A triangle in the magnetic field B = 3

The vertices are (0, 0), (5, 5) and (0, 3). Bound the lowest eigenvalue λ₁ of the continuum (−i∇ − A)², with curl A = B and hard walls.

Bounds, including that on |A|, are rounded outwards (lower ones down, upper ones up). Percentages come from the printed bounds.

The flux is 3×7.5/2π = 3.58 quanta. Take A = B(0.3x − 0.5y + 1, 0.5x − 0.3y).

corner | A/B | squared
(0, 0) | (1, 0) | 1
(5, 5) | (0, 1) | 1
(0, 3) | (−0.5, −0.9) | 1.06

So |A| ≤ 1.03B, and by the triangle inequality no √λₙ moves faster than 1.03 per unit of B. If the bound so carried for level n exceeds Ritz value n − 1, Lehmann–Goerisch restores tight lower bounds below n. Each step thus spends at least one level. At B = 0, where Lehmann–Goerisch starts the chain from Liu's bound on a higher level, 4.1220 ≤ λ₁ ≤ 4.1221. Each row carries one bound to the next field, checks it against the Ritz value below it, and encloses λ₁ there.

at the old B | new B | carried bound | Ritz | λ₁
λ₂₆ ≥ 57.01 | 0.02 | (√57.01 − 0.0206)² ≥ 56.69 | λ₂₅ ≤ 55.71 | 4.122 to 4.123
λ₂₄ ≥ 53.41 | 0.04 | (√53.41 − 0.0206)² ≥ 53.10 | λ₂₃ ≤ 51.61 | 4.122 to 4.123
λ₂₃ ≥ 50.65 | 0.06 | (√50.65 − 0.0206)² ≥ 50.35 | λ₂₂ ≤ 48.85 | 4.122 to 4.123
λ₂₂ ≥ 48.14 | 0.08 | (√48.14 − 0.0206)² ≥ 47.85 | λ₂₁ ≤ 47.26 | 4.122 to 4.123
λ₂₀ ≥ 45.59 | 0.1 | (√45.59 − 0.0206)² ≥ 45.31 | λ₁₉ ≤ 43.74 | 4.122 to 4.123
λ₁₉ ≥ 43.34 | 0.16 | (√43.34 − 0.0618)² ≥ 42.53 | λ₁₈ ≤ 41.54 | 4.124 to 4.125
λ₁₈ ≥ 41.14 | 0.22 | (√41.14 − 0.0618)² ≥ 40.35 | λ₁₇ ≤ 39.26 | 4.125 to 4.126
λ₁₆ ≥ 38.75 | 0.44 | (√38.75 − 0.2266)² ≥ 35.98 | λ₁₅ ≤ 35.48 | 4.136 to 4.137
λ₁₅ ≥ 35.23 | 0.52 | (√35.23 − 0.0824)² ≥ 34.25 | λ₁₄ ≤ 33.74 | 4.142 to 4.143
λ₁₄ ≥ 33.51 | 0.64 | (√33.51 − 0.1236)² ≥ 32.09 | λ₁₃ ≤ 31.78 | 4.153 to 4.154
λ₁₃ ≥ 31.59 | 0.8 | (√31.59 − 0.1648)² ≥ 29.76 | λ₁₂ ≤ 29.52 | 4.170 to 4.171
λ₁₂ ≥ 29.30 | 1 | (√29.30 − 0.206)² ≥ 27.11 | λ₁₁ ≤ 26.96 | 4.198 to 4.199
λ₁₁ ≥ 26.73 | 1.06 | (√26.73 − 0.0618)² ≥ 26.09 | λ₁₀ ≤ 25.79 | 4.207 to 4.208
λ₁₀ ≥ 25.71 | 1.24 | (√25.71 − 0.1854)² ≥ 23.86 | λ₉ ≤ 23.74 | 4.239 to 4.240
λ₉ ≥ 23.58 | 1.5 | (√23.58 − 0.2678)² ≥ 21.05 | λ₈ ≤ 20.82 | 4.293 to 4.294
λ₈ ≥ 20.77 | 1.62 | (√20.77 − 0.1236)² ≥ 19.65 | λ₇ ≤ 19.44 | 4.321 to 4.322
λ₇ ≥ 19.40 | 1.96 | (√19.40 − 0.3502)² ≥ 16.43 | λ₆ ≤ 16.30 | 4.412 to 4.413
λ₆ ≥ 16.27 | 2.14 | (√16.27 − 0.1854)² ≥ 14.80 | λ₅ ≤ 14.74 | 4.468 to 4.469
λ₅ ≥ 14.69 | 2.42 | (√14.69 − 0.2884)² ≥ 12.56 | λ₄ ≤ 12.42 | 4.562 to 4.563
λ₄ ≥ 12.40 | 2.82 | (√12.40 − 0.412)² ≥ 9.668 | λ₃ ≤ 9.622 | 4.717 to 4.718
λ₃ ≥ 9.609 | 3 | (√9.609 − 0.1854)² ≥ 8.493 | λ₂ ≤ 7.065 | 4.79365 to 4.79371

After 21 steps with 601 quintic functions (6.2 s), 4.79365 ≤ λ₁ ≤ 4.79371, a width of 0.0089% of the magnetic shift, which is about 4.79371 − 4.1220 = 0.67171. Also 7.063 ≤ λ₂ ≤ 7.065. The Landau bound λ₁ ≥ B reaches 63% of λ₁, and the diamagnetic bound, which is the field-free 4.1220, reaches 86%. Uncertified, the field-free state has the position covariance C ≈ [0.234, 0.109; 0.109, 0.204], so its shift B² det C/tr C ≈ 0.737 in the best linear gauge is 1.10 times the true one.